The magnetization curve of a spin-(1, 1, ½, ½, ½) Heisenberg strip with five sites, one triangle and one pendant spin per cell

Each cell n ∈ ℤ has spins aₙ, bₙ, cₙ, dₙ and fₙ of lengths 1, 1, ½, ½ and ½ (ħ = 1), and

H = H₀ − h Sᶻ_total, with H₀ = Σₙ [aₙ·bₙ + aₙ·cₙ + bₙ·cₙ + cₙ·dₙ + cₙ·fₙ + fₙ·cₙ₊₁].

Bound M, the ground state's Sᶻ per cell, for h ≥ 0.

Bounds on energies, M and h are rounded outwards (lower ones down, upper ones up). Widths come from the printed bounds.

Let e(h) be the ground-state energy per cell. At h = 3.6, the translates of

K = a₂·b₂ + a₂·c₂ + b₂·c₂ + 0.5 c₁·d₁ + 0.5 c₂·d₂ + c₁·f₁ + f₁·c₂ − 3.6 aᶻ₂ − 3.6 bᶻ₂ − 0.75 cᶻ₁ − 2.85 cᶻ₂ − 1.75 dᶻ₁ − 1.85 dᶻ₂ − 3.6 fᶻ₁

add up to H. The lowest sectors of K begin at −8.222 for total Sᶻ = 3/2 (47 states), −10.24903 for 5/2 (23), −10.191 for 7/2 (7) and −9.85 for 9/2 (1). So e(3.6) ≥ −10.250.

Below, L ≤ e comes in the same way from clusters of up to eight spins, with the best added operator that cancels between translates. These are separate certificates, which are not printed, and L(3.6) = −10.2397 improves on the bound from K. A matrix-product state with ⟨H₀⟩ ≤ ε and magnetization m (both rounded safely) gives e ≤ U = ε − hm, rounded up. Reversing all spins shows that M ≥ 0 for h > 0. A ground state at h is a trial state at h′, so (h′ − h)M ≤ U(h) − L(h′), and the best h′ on each side gives the last column. A cluster certificate proves M = 3.5 for h > 4.159.

h | ε | m | U | L | proved M
0 | −3.1994 | 0.5 | −3.1994 | −3.23 | within ±0.57
0.4 | −3.1994 | 0.5 | −3.3994 | −3.426 | 0.42 to 1.34
0.8 | −2.7265 | 1.5 | −3.9265 | −3.9336 | 1.25 to 1.52
1.2 | −2.7265 | 1.5 | −4.5265 | −4.5331 | 1.48 to 1.79
1.6 | −1.2363 | 2.5 | −5.2363 | −5.2389 | 1.75 to 2.51
2 | −1.2363 | 2.5 | −6.2363 | −6.2388 | 2.4935 to 2.5022
2.4 | −1.2363 | 2.5 | −7.2363 | −7.2387 | 2.4967 to 2.5029
2.8 | −1.2363 | 2.5 | −8.2363 | −8.23871 | 2.4978 to 2.5043
3.2 | −1.2363 | 2.5 | −9.2363 | −9.2389 | 2.498 to 2.509
3.6 | −1.2363 | 2.5 | −10.2363 | −10.2397 | 2.49 to 2.74
4 | 0.7569 | 3.0143 | −11.3003 | −11.332 | 2.65 to 3.38
4.4 | 2.75 | 3.5 | −12.65 | −12.65 | 3.5

The trial states stay at m ≈ 1/2 (1/7 of saturation) from h = 0 to 0.4, but with U − L up to 0.0306 there, M is held only loosely. The trial state at h = 0 has, averaged over n, ⟨aᶻₙ⟩ = 0.000, ⟨bᶻₙ⟩ = 0.000, ⟨cᶻₙ⟩ = −0.257, ⟨dᶻₙ⟩ = 0.383, ⟨fᶻₙ⟩ = 0.374, ⟨aₙ·bₙ⟩ = −2.000, ⟨aₙ·cₙ⟩ = 0.000, ⟨bₙ·cₙ⟩ = 0.000, ⟨cₙ·dₙ⟩ = −0.479, ⟨cₙ·fₙ⟩ = −0.360 and ⟨fₙ·cₙ₊₁⟩ = −0.360.

The trial energy −2.7265 − 1.5h exceeds L(0.8) by at most 0.0071 and L(1.2) by at most 0.0066, so 1.5 − 0.0071/(h − 0.8) ≤ M ≤ 1.5 + 0.0066/(1.2 − h) in between. For 0.9 ≤ h ≤ 1.1, this keeps M within 1.42 to 1.57, where 3/2 is 3/7 of saturation. The trial state at h = 0.8 has, averaged over n, ⟨aᶻₙ⟩ = 0.464, ⟨bᶻₙ⟩ = 0.464, ⟨cᶻₙ⟩ = −0.341, ⟨dᶻₙ⟩ = 0.464, ⟨fᶻₙ⟩ = 0.449, ⟨aₙ·bₙ⟩ = −1.000, ⟨aₙ·cₙ⟩ = −0.362, ⟨bₙ·cₙ⟩ = −0.362, ⟨cₙ·dₙ⟩ = −0.362, ⟨cₙ·fₙ⟩ = −0.320 and ⟨fₙ·cₙ₊₁⟩ = −0.320.

The trial energy −1.2363 − 2.5h exceeds L(1.6) by at most 0.0026 and L(3.6) by at most 0.0034, so 2.5 − 0.0026/(h − 1.6) ≤ M ≤ 2.5 + 0.0034/(3.6 − h) in between. For 2.1 ≤ h ≤ 3.1, this keeps M within 2.494 to 2.507, where 5/2 is 5/7 of saturation. The trial state at h = 1.6 has, averaged over n, ⟨aᶻₙ⟩ = 0.963, ⟨bᶻₙ⟩ = 0.963, ⟨cᶻₙ⟩ = −0.379, ⟨dᶻₙ⟩ = 0.482, ⟨fᶻₙ⟩ = 0.471, ⟨aₙ·bₙ⟩ = 1.000, ⟨aₙ·cₙ⟩ = −0.652, ⟨bₙ·cₙ⟩ = −0.652, ⟨cₙ·dₙ⟩ = −0.326, ⟨cₙ·fₙ⟩ = −0.303 and ⟨fₙ·cₙ₊₁⟩ = −0.303.

At h = 2.8, the rows 1.6 and 3.6 give (−5.2389 + 8.2363)/1.2 ≤ M ≤ (−8.2363 + 10.2397)/0.8. That interval depends on the cluster (a run of sites in the order a₁, b₁, c₁, d₁, f₁, a₂, …) as follows. The row c₁…d₂ beats the −10.250 of K on the same cluster, because K has only simple weights and no other added operator.

best of up to three clusters of each length, by the sum of both L | L(1.6) | L(3.6) | M(2.8) | width, as a part of saturation | time
f₁…f₂ | −5.287 | −10.371 | 2.45 to 2.67 | 6.3% | 0.2 s
c₁…d₂ | −5.323 | −10.2434 | 2.427 to 2.509 | 2.3% | 0.6 s
first table (up to 8 spins) | −5.2389 | −10.2397 | 2.4978 to 2.5043 | 0.19% | 2 s

The rounded table can't prove an exactly flat plateau, but it limits how wide one can be. A state of magnetization M has ⟨H₀⟩ ≥ L + hM for every row of the first table. To be a ground state it must lie at or below every trial energy, which is possible only between the fields listed here for chosen values of M.

M | ⟨H₀⟩ ≥ | lowest h | highest h
1/2 | −3.226 | 0 | (−2.7265 + 3.226)/(1.5 − 0.5) ≤ 0.50
3/2 | −2.7331 | (−2.7331 + 3.1994)/(1.5 − 0.5) ≥ 0.46 | (−1.2363 + 2.7331)/(2.5 − 1.5) ≤ 1.50
5/2 | −1.2387 | (−1.2387 + 2.7265)/(2.5 − 1.5) ≥ 1.48 | (0.7569 + 1.2387)/(3.0143 − 2.5) ≤ 3.89